Free energy of a lattice gas with plaquette interactions

Each site of the infinite square lattice is empty (0) or occupied (1). Every 2×2 block has Boltzmann weight 2 with one particle or just an adjacent pair; 1 with just a diagonal pair; and is otherwise forbidden. Bound κ = lim Z^(1/N), where Z sums these weights on a rectangle of N sites with free boundaries. The free energy per site is −kT ln κ.

Bounds are rounded outwards (lower ones down, upper ones up), and the gaps between them come from the printed numbers.

Let λₙ and μₙ be the growth factors of Z per row on an open strip and on a cylinder, with rows of n sites. Building Z column by column instead uses a matrix S that is symmetric, because the weights are mirror symmetric. Rayleigh's principle for S, with half of a strip as trial vector, gives κ^(n−m) ≥ λₙ/λₘ for odd m < n, and tr Sⁿ gives κⁿ ≤ μₙ for even n (Calkin–Wilf).

Each growth factor is the top eigenvalue of a transfer matrix T. Rows equivalent under spatial symmetry form one class. Entry (i, j) sums the weights of all rows of class j that can follow one of class i. Rows that are forbidden, or that nothing can follow, are left out.

Strip of 1, on 0, 1: T = [1 1; 1 1], so λ₁ = 2.
Strip of 2, on 00, 01, 11: T = [0 4 2; 2 3 0; 2 0 0] has the characteristic factor x³ − 3x² − 12x + 12, so λ₂ ≈ 4.9380.
Cylinder of 2, joined both ways round, on 00, 01, 11: T = [0 8 4; 4 5 0; 4 0 0] has the characteristic factor x³ − 5x² − 48x + 80, so μ₂ ≈ 9.2531.
Strip of 3, on 000, 001, 010, 011, 101, 111: T = [0 0 4 8 4 4; 0 4 2 2 4 0; 4 4 4 0 1 0; 4 2 0 0 0 0; 4 8 1 0 4 0; 4 0 0 0 0 0] maps (40, 33, 37, 17, 50, 12) to (532, 440, 490, 226, 661, 160), so 661/50 ≤ λ₃ ≤ 160/12. Numerically, λ₃ ≈ 13.276.
Cylinder of 3, on 000, 001, 011, 111: T = [0 0 24 8; 0 8 2 0; 8 2 0 0; 8 0 0 0] has the characteristic factor x³ − 260x − 32, so μ₃ ≈ 16.186.
Strip of 4, on 0000, 0001, 0010, 0011, 0101, 0110, 0111, 1001, 1011, 1111: T = [0 0 0 0 16 8 16 0 16 8; 0 0 8 8 12 4 4 0 8 0; 0 8 4 4 10 0 0 4 2 0; 0 8 4 4 0 0 0 0 0 0; 8 12 10 0 9 0 0 4 0 0; 8 8 0 0 0 0 0 2 0 0; 8 4 0 0 0 0 0 0 0 0; 0 0 8 0 8 2 0 0 0 0; 8 8 2 0 0 0 0 0 0 0; 8 0 0 0 0 0 0 0 0 0] maps (43, 34, 29, 13, 44, 19, 14, 18, 20, 10) to (1480, 1156, 992, 440, 1510, 652, 480, 622, 674, 344), so 674/20 ≤ λ₄ ≤ 622/18. Numerically, λ₄ ≈ 34.210.
Cylinder of 4, on 0000, 0001, 0011, 0101, 0111, 1111: T = [0 0 0 32 64 16; 0 16 16 20 4 0; 0 16 4 0 0 0; 16 40 0 17 0 0; 16 4 0 0 0 0; 16 0 0 0 0 0] maps (22, 13, 4, 22, 7, 6) to (1248, 740, 224, 1246, 404, 352), so 224/4 ≤ μ₄ ≤ 352/6. Numerically, μ₄ ≈ 56.838.

Each eigenvalue lies between a Rayleigh quotient and the largest ratio (Tv)ᵢ/vᵢ of a positive vector (Collatz–Wielandt), and what follows uses those enclosures unrounded, or the exact values. The table skips some odd n, takes the best m, and gives the least gap so far in ln κ over the estimated entropy, Δ ≈ 0.33 per site.
n | m | κ ≥ | κ ≤ | gap/Δ | time
2 | 1 | 2.4690 | 3.0419 | 63% | <0.01 s
3 | 1 | 2.5764 | – | 50% | <0.01 s
4 | 3 | 2.5768 | 2.7458 | 19% | <0.01 s
5 | 3 | 2.6345 | – | 13% | <0.01 s
6 | 3 | 2.6205 | 2.6833 | 5.6% | <0.01 s
8 | 3 | 2.6294 | 2.6617 | 3.1% | <0.01 s
10 | 3 | 2.6332 | 2.6523 | 2.0% | 0.02 s
12 | 5 | 2.6354 | 2.6476 | 1.4% | 0.06 s
14 | 5 | 2.6368 | 2.6450 | 0.94% | 0.3 s
15 | 13 | 2.6397 | – | 0.61% | 0.2 s
16 | 5 | 2.6377 | 2.6435 | 0.44% | 1 s

Parity matters here: λ₃/λ₂ = 2.688 exceeds κ and μ₃^(1/3) = 2.530 is below κ.

Altogether 2.6397 ≤ κ ≤ 2.6435, so 0.9706 ≤ ln κ ≤ 0.9722. With all weights raised to the powers 1 ∓ 0.1, μ₁₆ gives κ ≤ 2.4793 and κ ≤ 2.8210. As ln κ is convex in that power, chords to κ ≥ 2.6397 bound its slope, the mean log weight per site: 0.626 ≤ ⟨ln w⟩ ≤ 0.665. So the entropy has 0.305 ≤ ln κ − ⟨ln w⟩ ≤ 0.347.